Which solvable potential comes closest to a sum of two powers?

In the continuum in three dimensions, H = −∇² + V(r) (ħ = 1, mass ½), with V(r) = √r − 4/r. With n radial nodes, bound the levels (n = 0, ℓ = 0), (n = 0, ℓ = 1), (n = 1, ℓ = 1) and (n = 2, ℓ = 0) by pointwise comparison with solvable potentials. Errors, in brackets, are relative to the kinetic energy.

Bounds are rounded outwards (lower ones down, upper ones up). Errors and the gap come from the printed numbers.

Let U be V plus the centrifugal term. If U − W ≥ c everywhere, min–max puts each level above c plus W's level, and U − W ≤ c puts it below. Each c is proved in interval arithmetic, for rounded parameters. Only some of the forms tried are listed. On each side the last is the best, leaving aside any that barely improves on a simpler one. Errors are measured from the middle of the node count's interval.

For n = 0, ℓ = 0, U = √r − 4/r, and a validated node count gives −3.1809 < E < −3.1808, with a kinetic energy near 4.39.
- The Coulomb form, W = s(s − 1)/r² − b/r, has the level −b²/(2n + 2s)². With s = 1 and b = 4.17: W = −4.17/r and U − W ≥ 1.046, tightest at r ≈ 0.49. Adding −(4.17/2)² ≈ −4.347 gives E ≥ −3.31 (2.9%).
- From below, the search found no gain from moving s away from 1 in the Coulomb form.
- The oscillator form, W = s(s − 1)/r² + b²r², has the level b(4n + 2s + 1). With s = 1 and b = 1.52: W = 2.3104r² and U − W ≤ −5.309, tightest at r ≈ 0.99. Adding 1.52·3 ≈ 4.560 gives E ≤ −0.74 (56%).
- The trigonometric Rosen–Morse form, W = s(s − 1)α²/sin²(αr) − bα cot(αr), has the level −b²/(2n + 2s)² + α²(n + s)² inside a wall at π/α. With α = 0.57, s = 1.01 and b = 4.1: W = 0.00328149/sin²(0.57r) − 2.337 cot(0.57r) and U − W ≤ 0.6438, tightest at r ≈ 0.65. Adding 0.5757² − (4.1/2.02)² ≈ −3.7883 gives E ≤ −3.144 (0.84%).
- From above, the search found no gain from moving s away from 1 in the oscillator form.
The gap is 3.8%. This is how far the two best curves lie from U:
r | 0.14 | 0.32 | 0.63 | 1.1 | 1.7
probability inside r | 2% | 15% | 49% | 85% | 98%
Coulomb, below | 0.542 | 0.051 | 0.018 | 0.157 | 0.358
trigonometric Rosen–Morse, above | 0.134 | 0.008 | 0.00009 | 0.015 | 0.093

For n = 0, ℓ = 1, U = √r − 4/r + 2/r², and a validated node count gives 0.4343 < E < 0.4344, with a kinetic energy near 1.60.
- Coulomb, with s = 2 and b = 5: W = 2/r² − 5/r and U − W ≥ 1.889, tightest at r ≈ 1.6. Adding −(5/4)² ≈ −1.563 gives E ≥ 0.32 (7.1%).
- The Pöschl–Teller form, W = α²s(s − 1)/sinh²(αr) − α²b(b + 1) sech²(αr), has the level −α²(b − s − 2n)² if b > s + 2n. With α = 0.57, s = 1.41 and b = 2.77: W = 0.18782469/sinh²(0.57r) − 3.39289821 sech²(0.57r) and U − W ≥ 0.949, tightest at r ≈ 0.83 and 2.3. Adding −(0.57·1.36)² ≈ −0.6009 gives E ≥ 0.348 (5.4%).
- Oscillator, with s = 2 and b = 0.509: W = 2/r² + 0.259081r² and U − W ≤ −1.588, tightest at r ≈ 2.2. Adding 0.509·5 ≈ 2.545 gives E ≤ 0.96 (33%).
- Trigonometric Rosen–Morse, with α = 0.34, s = 2.07 and b = 4.75: W = 0.25604244/sin²(0.34r) − 1.615 cot(0.34r) and U − W ≤ 1.2663, tightest at r ≈ 2.5. Adding 0.7038² − (4.75/4.14)² ≈ −0.8211 gives E ≤ 0.446 (0.73%).

For n = 1, ℓ = 1, U = √r − 4/r + 2/r², and a validated node count gives 1.6453 < E < 1.6454, with a kinetic energy near 1.21.
- Coulomb, with s = 2 and b = 6.36: W = 2/r² − 6.36/r and U − W ≥ 2.516, tightest at r ≈ 2.8. Adding −(6.36/6)² ≈ −1.124 gives E ≥ 1.39 (21%).
- Pöschl–Teller, with α = 0.36, s = 1.31 and b = 4.91: W = 0.05263056/sinh²(0.36r) − 3.76074576 sech²(0.36r) and U − W ≥ 1.863, tightest at r ≈ 0.82 and 4.3. Adding −(0.36·1.6)² ≈ −0.332 gives E ≥ 1.53 (9.5%).
- Oscillator, with s = 2 and b = 0.212: W = 2/r² + 0.044944r² and U − W ≤ 0.325, tightest at r ≈ 4.6. Adding 0.212·9 ≈ 1.908 gives E ≤ 2.24 (49%).
- Trigonometric Rosen–Morse, with α = 0.26, s = 2.16 and b = 5.41: W = 0.16937856/sin²(0.26r) − 1.4066 cot(0.26r) and U − W ≤ 1.7275, tightest at r ≈ 0.96 and 4.6. Adding 0.8216² − (5.41/6.32)² ≈ −0.0577 gives E ≤ 1.670 (2.0%).

For n = 2, ℓ = 0, U = √r − 4/r, and a validated node count gives 1.7546 < E < 1.7547, with a kinetic energy near 1.26.
- Pöschl–Teller, with α = 0.77, s = 0.57 and b = 4.91: W = −0.14531979/sinh²(0.77r) − 17.20483149 sech²(0.77r) and U − W ≥ 1.03, tightest at r ≈ 0.12 and 3.3. Adding −(0.77·0.34)² ≈ −0.069 gives E ≥ 0.96 (63%).
- Coulomb, with s = 1 and b = 6.37: W = −6.37/r and U − W ≥ 2.519, tightest at r ≈ 2.8. Adding −(6.37/6)² ≈ −1.127 gives E ≥ 1.39 (29%).
- Oscillator, with s = 1 and b = 0.172: W = 0.029584r² and U − W ≤ 0.725, tightest at r ≈ 5.7. Adding 0.172·11 ≈ 1.892 gives E ≤ 2.62 (69%).
- Trigonometric Rosen–Morse, with α = 0.29, s = 1.07 and b = 4.57: W = 0.00629909/sin²(0.29r) − 1.3253 cot(0.29r) and U − W ≤ 1.5909, tightest at r ≈ 4.9. Adding 0.8903² − (4.57/6.14)² ≈ 0.2387 gives E ≤ 1.830 (6.0%).

By these comparisons, the step from (n = 1, ℓ = 1) up to (n = 2, ℓ = 0) is between −0.28 and 0.30, which leaves their order open.